Charge transfer with five strictly correlated electrons on 5 sites of a triangular lattice

A finite lattice model has five electrons, at most two per site. Along two unit vectors at 60°, the sites are A (0,0), B (1,0), C (6,0), D (3,1), E (4,1):

  A B         C
         D E

The Coulomb pair energy 36/r is rounded to w = 36, 21, 14, 10, 8, 7, 6 at squared distances r² = 1, 3, 7, 13, 21, 25, 36. A pair on one site has w = 70. For 0 ≤ x ≤ 1 the mean occupations are ρ = A 0.4 + x, B 0.5 + x, C 0.6, D 2 − x, E 1.5 − x. A plan is a mixture of configurations (lists of occupied sites) with these means, and V(x) is the least mean repulsion of any plan.

The pair energies are
   A  B  C  D  E
A 70 36  6 10  8
B    70  7 14 10
C       70 14 21
D          70 36
E             70

Lower bounds. For a potential u on the sites, let c be the least of repulsion minus summed u over the 51 configurations. Averaging over a plan gives V(x) ≥ c + Σ u_i ρ_i(x), a line of slope u_A + u_B − u_D − u_E. Each u below is optimal at the stated x, and a configuration that attains c is in brackets.
1. At x = 0, u = (0, 11, 34, 126, 129) has c = 225 − 415 = −190 (ACDDE) and Σuρ = 471.4 − 244x, so V ≥ 281.4 − 244x.
2. At x = 1, u = (76, 82, 0, 63, 30) has c = 238 − 327 = −89 (AABDE) and Σuρ = 242.4 + 65x, so V ≥ 153.4 + 65x.
3. Lines 1 and 2 cross at x ≈ 0.41, where u = (8, 19, 0, 82, 76) has c = 162 − 185 = −23 (ABCDE) and Σuρ = 290.7 − 131x, so V ≥ 267.7 − 131x.
4. Lines 1 and 3 cross at x ≈ 0.12, where u = (8, 19, 0, 101, 95) has c = 244 − 324 = −80 (ABDDE) and Σuρ = 357.2 − 169x, so V ≥ 277.2 − 169x.
5. Lines 2 and 3 cross at x ≈ 0.58, where u = (41, 82, 0, 82, 49) has c = 244 − 336 = −92 (ABBDE) and Σuρ = 294.9 − 8x, so V ≥ 202.9 − 8x.
6. Lines 1 and 4 cross at x ≈ 0.06, where u = (0, 11, 1, 93, 96) has c = 238 − 296 = −58 (ABDEE) and Σuρ = 336.1 − 178x, so V ≥ 278.1 − 178x.
7. Lines 3 and 5 cross at x ≈ 0.53, where u = (8, 49, 0, 82, 49) has c = 195 − 221 = −26 (ABCDD) and Σuρ = 265.2 − 74x, so V ≥ 239.2 − 74x.
8. Lines 2 and 5 cross at x ≈ 0.68, where u = (76, 82, 0, 82, 49) has c = 238 − 365 = −127 (AABDE) and Σuρ = 308.9 + 27x, so V ≥ 181.9 + 27x.

Upper bounds. At both ends, and wherever the highest line changes, a plan attains it:
x = 0: 0.5 BCDDE + 0.4 ADDEE + 0.1 CDDEE costs 0.5·236 + 0.4·320 + 0.1·354 = 281.4.
Lines 1 and 6, x = 3.3/66 = 0.05: 0.5 BCDDE + 0.4 ADDEE + 0.05 ACDDE + 0.05 BCDEE costs 0.5·236 + 0.4·320 + 0.05·225 + 0.05·239 = 269.2.
Lines 6 and 4, x = 0.9/9 = 0.1: 0.5 BCDDE + 0.3 ADDEE + 0.1 ABDEE + 0.1 ACDDE costs 0.5·236 + 0.3·320 + 0.1·238 + 0.1·225 = 260.3.
Lines 4 and 3, x = 9.5/38 = 0.25: 0.35 BCDDE + 0.25 ABDEE + 0.25 ACDDE + 0.15 ABDDE costs 0.35·236 + 0.25·238 + 0.25·225 + 0.15·244 = 234.95.
Lines 3 and 7, x = 28.5/57 = 0.5: 0.5 ABCDE + 0.4 ABDDE + 0.1 BCDDE costs 0.5·162 + 0.4·244 + 0.1·236 = 202.2.
Lines 7 and 5, x = 36.3/66 = 0.55: 0.5 ABCDE + 0.4 ABDDE + 0.05 ABCDD + 0.05 BBCDE costs 0.5·162 + 0.4·244 + 0.05·195 + 0.05·203 = 198.5.
Lines 5 and 8, x = 21/35 = 0.6: 0.5 ABCDE + 0.3 ABDDE + 0.1 ABBDE + 0.1 ABCDD costs 0.5·162 + 0.3·244 + 0.1·244 + 0.1·195 = 198.1.
Lines 8 and 2, x = 28.5/38 = 0.75: 0.35 ABCDE + 0.25 ABBDE + 0.25 ABCDD + 0.15 AABDE costs 0.35·162 + 0.25·244 + 0.25·195 + 0.15·238 = 202.15.
x = 1: 0.5 ABBCD + 0.4 AABDE + 0.1 ABCDE costs 0.5·214 + 0.4·238 + 0.1·162 = 218.4.
Mixing neighbouring plans attains it in between, so V is exact throughout. Its greatest sag below its end-to-end chord is 48.25, and relative to that the largest gap was 69% with 2 lines, 14% with 3 or 4 and 5.7% with 5 to 7.

At a kink two potentials are optimal, so their difference stops a combination of counts n from fluctuating:
x | slope | in every optimal plan
0.05 | −244 → −178 | n(AB) = 1
0.1 | −178 → −169 | n(CE) = 2
0.25 | −169 → −131 | n(DE) = 3
0.5 | −131 → −74 | 10n(B) − 9n(E) = 1
0.55 | −74 → −8 | n(AB) = 2
0.6 | −8 → 27 | n(A) = 1
0.75 | 27 → 65 | n(DE) = 2
For any bias b between −244 and −178, V(x) − bx is least at x = 0.05.